A ferromagnet with one antiferromagnetic bond on a triangular prism

For spins ½, Dᵢⱼ = 1/4 − Sᵢ·Sⱼ projects a pair on its singlet. Up to which K is the polarized state, of energy 0, a ground state?
  (a) H = 4D₁₃ + D₁₄ + 4D₂₃ + D₂₅ + D₃₆ + 4D₄₅ + 4D₄₆ + 4D₅₆ − K·D₁₂
  (b) H = D₁₂ + D₁₃ + D₁₄ + D₂₃ + D₂₅ + D₃₆ + D₄₅ + D₅₆ − K·D₄₆
  (c) H = 4D₁₂ + 4D₁₃ + 3D₁₄ + 4D₂₃ + 3D₂₅ + 4D₄₅ + 4D₄₆ + 4D₅₆ − K·D₃₆
  (d) H = D₁₂ + D₁₃ + D₁₄ + D₂₃ + D₃₆ + D₄₅ + D₄₆ + D₅₆ − K·D₂₅

Bounds are rounded outwards (lower ones down, upper ones up).

(a) By the octopus inequality of Caputo, Liggett and Richthammer, a star of positive couplings obeys Σᵢ JᵢDₖᵢ ≥ Σ JᵢJⱼDᵢⱼ/ΣJ, summed over the pairs of its ends, just as a star of conductances equals a mesh. Remove sites 3, 4, 5 and 6 in turn:
  4D₁₃ + 4D₂₃ + D₃₆ ≥ (16/9)D₁₂ + (4/9)D₁₆ + (4/9)D₂₆
  D₁₄ + 4D₄₅ + 4D₄₆ ≥ (4/9)D₁₅ + (4/9)D₁₆ + (16/9)D₅₆, making (8/9)D₁₆ and (52/9)D₅₆
  (4/9)D₁₅ + D₂₅ + (52/9)D₅₆ ≥ (4/65)D₁₂ + (16/45)D₁₆ + (4/5)D₂₆, making (1076/585)D₁₂, (56/45)D₁₆ and (56/45)D₂₆
  (56/45)D₁₆ + (56/45)D₂₆ ≥ (28/45)D₁₂, making (32/13)D₁₂
So H ≥ (32/13 − K)D₁₂, whatever the number of flipped spins.

One flipped spin with amplitudes cᵢ has 2⟨ψ|Dᵢⱼ|ψ⟩ = (cᵢ − cⱼ)². Take the network's voltages, in reverse order: c₁ = 26, c₂ = 0,
  c₆ = (c₁ + c₂)/2 = 13
  c₅ = (9c₂ + 52c₆ + 4c₁)/65 = 12
  c₄ = (c₁ + 4c₅ + 4c₆)/9 = 14
  c₃ = (4c₁ + 4c₂ + c₆)/9 = 13
Then 2⟨ψ|H|ψ⟩ = 4·13² + 12² + 4·13² + 12² + 4·2² + 4·1² + 4·1² − 26²K = 1664 − 676K. The threshold is exactly K = 32/13 ≈ 2.4615.

Subtracting the mean of c leaves this unchanged, and makes the squared norm 1354 − 78²/6 = 340. At K = 3, then, the ground-state energy is at least 32/13 − 3 = −7/13 ≥ −0.5385 and at most (1664 − 2028)/(2·340) = −91/170 ≤ −0.5352. Numerically (uncertified) it is −0.536.

(b) Remove sites 1, 2, 3 and 5 in turn:
  D₁₂ + D₁₃ + D₁₄ ≥ (1/3)D₂₃ + (1/3)D₂₄ + (1/3)D₃₄, making (4/3)D₂₃
  (4/3)D₂₃ + (1/3)D₂₄ + D₂₅ ≥ (1/6)D₃₄ + (1/2)D₃₅ + (1/8)D₄₅, making (1/2)D₃₄ and (9/8)D₄₅
  (1/2)D₃₄ + (1/2)D₃₅ + D₃₆ ≥ (1/8)D₄₅ + (1/4)D₄₆ + (1/4)D₅₆, making (5/4)D₄₅ and (5/4)D₅₆
  (5/4)D₄₅ + (5/4)D₅₆ ≥ (5/8)D₄₆, making (7/8)D₄₆
So H ≥ (7/8 − K)D₄₆.

The voltages are c₄ = 8, c₆ = 0,
  c₅ = (c₄ + c₆)/2 = 4
  c₃ = (2c₆ + c₄ + c₅)/4 = 3
  c₂ = (4c₃ + 3c₅ + c₄)/8 = 4
  c₁ = (c₂ + c₃ + c₄)/3 = 5
Then 2⟨ψ|H|ψ⟩ = 1² + 2² + 3² + 1² + 3² + 4² + 4² − 8²K = 56 − 64K. The threshold is exactly K = 7/8 = 0.875.

The squared norm becomes 130 − 24²/6 = 34. At K = 1, then, the ground-state energy is at least 7/8 − 1 = −1/8 = −0.125 and at most (56 − 64)/(2·34) = −2/17 ≤ −0.1176. Numerically it is −0.118.

(c) Remove sites 1, 2, 4 and 5 in turn:
  4D₁₂ + 4D₁₃ + 3D₁₄ ≥ (16/11)D₂₃ + (12/11)D₂₄ + (12/11)D₃₄, making (60/11)D₂₃
  (60/11)D₂₃ + (12/11)D₂₄ + 3D₂₅ ≥ (48/77)D₃₄ + (12/7)D₃₅ + (12/35)D₄₅, making (12/7)D₃₄ and (152/35)D₄₅
  (12/7)D₃₄ + (152/35)D₄₅ + 4D₄₆ ≥ (57/77)D₃₅ + (15/22)D₃₆ + (19/11)D₅₆, making (27/11)D₃₅ and (63/11)D₅₆
  (27/11)D₃₅ + (63/11)D₅₆ ≥ (189/110)D₃₆, making (12/5)D₃₆
So H ≥ (12/5 − K)D₃₆.

The voltages are c₃ = 10, c₆ = 0,
  c₅ = (7c₆ + 3c₃)/10 = 3
  c₄ = (38c₅ + 35c₆ + 15c₃)/88 = 3
  c₂ = (20c₃ + 11c₅ + 4c₄)/35 = 7
  c₁ = (4c₂ + 4c₃ + 3c₄)/11 = 7
Then 2⟨ψ|H|ψ⟩ = 4·3² + 3·4² + 4·3² + 3·4² + 4·3² + 4·3² − 10²K = 240 − 100K. The threshold is exactly K = 12/5 = 2.4.

The squared norm becomes 216 − 30²/6 = 66. At K = 3, then, the ground-state energy is at least 12/5 − 3 = −3/5 = −0.6 and at most (240 − 300)/(2·66) = −5/11 ≤ −0.4545. Numerically it is −0.464.

(d) Remove sites 1, 3, 4 and 6 in turn:
  D₁₂ + D₁₃ + D₁₄ ≥ (1/3)D₂₃ + (1/3)D₂₄ + (1/3)D₃₄, making (4/3)D₂₃
  (4/3)D₂₃ + (1/3)D₃₄ + D₃₆ ≥ (1/6)D₂₄ + (1/2)D₂₆ + (1/8)D₄₆, making (1/2)D₂₄ and (9/8)D₄₆
  (1/2)D₂₄ + D₄₅ + (9/8)D₄₆ ≥ (4/21)D₂₅ + (3/14)D₂₆ + (3/7)D₅₆, making (5/7)D₂₆ and (10/7)D₅₆
  (5/7)D₂₆ + (10/7)D₅₆ ≥ (10/21)D₂₅, making (2/3)D₂₅
So H ≥ (2/3 − K)D₂₅.

The voltages are c₂ = 3, c₅ = 0,
  c₆ = (2c₅ + c₂)/3 = 1
  c₄ = (8c₅ + 9c₆ + 4c₂)/21 = 1
  c₃ = (4c₂ + 3c₆ + c₄)/8 = 2
  c₁ = (c₂ + c₃ + c₄)/3 = 2
Then 2⟨ψ|H|ψ⟩ = 1² + 1² + 1² + 1² + 1² + 1² − 3²K = 6 − 9K. The threshold is exactly K = 2/3 ≈ 0.6667.

The squared norm becomes 19 − 9²/6 = 11/2. At K = 1, then, the ground-state energy is at least 2/3 − 1 = −1/3 ≥ −0.3334 and at most (6 − 9)/(2·(11/2)) = −3/11 ≤ −0.2727. Numerically it is −0.281.